Ground state of 22 particles with the inverse-cube repulsion 1/r³ on an open cylinder

22 identical classical particles lie on the cylinder ρ = 1, 0 ≤ z ≤ 8 (ρ is the distance from the z axis). Each of the 231 pairs adds v = 1/r³, with r the straight-line distance. Enclose the lowest energy E₀ over all configurations.

Bounds are rounded outwards (lower ones down, upper ones up). Gaps come from the printed bounds, and shares of the gap are rounded so that they add up.

The tangent in r² at r = 5.97 gives v ≥ 0.011749 − 0.0001978r² (rounded outwards). All points lie in a ball of squared radius 17, so Σ_pairs r² ≤ 8228, and E₀ ≥ 1.0. A regular 22-gon at ρ = 1 has the distances 0.285, 0.563, 0.831, 1.081, 1.31, 1.511, 1.683, 1.819, 1.919, 1.98, 2. Unrounded, they give v = 43.37, 5.590, 1.744, 0.7910, 0.4451, 0.2896, 0.2100, 0.1661, 0.1415, 0.1289, 0.1250, so E₀ ≤ 1165.

The best of 600 numerical descents (point group D2h), with its particles grouped by place on the meridian, and with distances and energies from the unrounded positions:
particles | ρ | z | azimuths φ (°) | nearest r | Σv within
4 | 1 | 0 | 0 87 180 267 | 1.373 | 1.673
2 | 1 | 1.386 | 133 313 | 1.579 | 0.125
2 | 1 | 2.089 | 43 223 | 1.579 | 0.125
2 | 1 | 3.108 | 133 313 | 1.672 | 0.125
2 | 1 | 4 | 43 223 | 1.672 | 0.125
2 | 1 | 4.892 | 133 313 | 1.672 | 0.125
2 | 1 | 5.911 | 43 223 | 1.579 | 0.125
2 | 1 | 6.614 | 133 313 | 1.579 | 0.125
4 | 1 | 8 | 0 87 180 267 | 1.373 | 1.673
Pairs between rows add 12.975. The total, verified and rounded up, gives E₀ ≤ 17.20.

Let K(x, x′) = Σ_m K_m(s, s′) cos m(φ − φ′), s being the place on the meridian. If each K_m is a positive semidefinite form in a few functions of s, then Σ_ij K, with i = j included, is a sum of squares. Subtracting it and sharing the one-body terms among the pairs gives E₀ ≥ 231 min [v − 2K(x, x′) + W(x) + W(x′)] with W = −K(x, x)/21. With functions adapted to the trial configuration above, a semidefinite program picks K at sampled positions, and the minimum is then bounded rigorously on small cells that cover all positions. Its dual, the relaxed optimum, is a pair distribution that no configuration need have. The table gives its (uncertified) particle count and mean z in zones cut midway between the rows above. Gaps are relative to 22a|v′(a)| = 16.7, with a = 1.58 the median nearest distance.
functions for m = 0, 1, … | relaxed optimum | lower bound | gap | seconds
6 4 | 5.29 at 0.05, 0.99 at 1.46, 1.75 at 2.32, 2.29 at 3.03, 0.7 at 3.61, 2.93 at 4.85, 1.76 at 5.67, 0.99 at 6.54, 5.3 at 7.96 | 11.27 | 36% | 7.0
8 6 3 | 4.87 at 0.03, 1.12 at 1.35, 2.05 at 2.18, 2.21 at 2.98, 1.47 at 4, 2.16 at 4.99, 2.09 at 5.8, 1.27 at 6.7, 4.76 at 7.98 | 14.51 | 16% | 8.3
11 9 7 4 | 4.2 at ≈0, 2.07 at 1.42, 1.92 at 2.17, 2.02 at 3.17, 1.58 at 4, 2.03 at 4.83, 1.95 at 5.84, 2.03 at 6.59, 4.2 at 8 | 16.63 | 3.4% | 10
13 12 12 10 7 3 | 3.96 at ≈0, 2.94 at 1.52, 0.56 at 2.1, 2.81 at 3.05, 1.47 at 4, 2.83 at 4.96, 0.52 at 5.92, 2.95 at 6.48, 3.96 at 8 | 17.04 | 0.96% | 19
13 12 12 12 12 9 4 | 3.95 at 0.01, 2.67 at 1.5, 0.87 at 1.99, 2.61 at 3.02, 1.8 at 4, 2.61 at 4.98, 0.92 at 6.03, 2.62 at 6.51, 3.95 at 7.99 | 17.06 | 0.84% | 16

A harmonic costs nothing on a thin ring where its own sum vanishes. On the trial's first row of 4, the unrounded angles give Σ_ij cos m(φ − φ′) = 0, 0.05, 0, 15.79, 0, 0.47 for m = 1 to 6. Of the best kernel's gap of 0.14 (with shares from unrounded values), 28% is the trial's Σ_ij K, led by m = 2 (17%) and m = 0 (11%). Passing from sampled positions to whole cells loses 27%, and the rest is pairs above the minimum.

The number n of particles with 1.75 < z < 6.25 is 10 in the trial and 8.62 in the best kernel's relaxed optimum. Adding up the table's zones by their means would give 8.81, but the cut runs through a zone. Once n is fixed, pairs with two, one or no particles there can have separate minima. For n = 10 a new kernel gives 45 × 0.07411 + 120 × 0.07388 + 66 × 0.07371 ≥ 17.06. One more kernel is made for n = 0 to 9 together and one for n = 11 to 22 together (69 s in all), and each n takes the best bound from any kernel, the earlier ones included:
n | E, at least
0 to 10 | 17.06
11 | 17.07
12 | 17.09
13 | 17.10
14 | 17.12
15 | 17.14
16 | 17.16
17 | 17.17
18 | 17.19
19 to 22 | 17.21
Bounds above 17.20 rule out all but n = 0 to 18 for a ground state. In all, 17.06 ≤ E₀ ≤ 17.20, a gap of 0.84% against the tangent's 97%.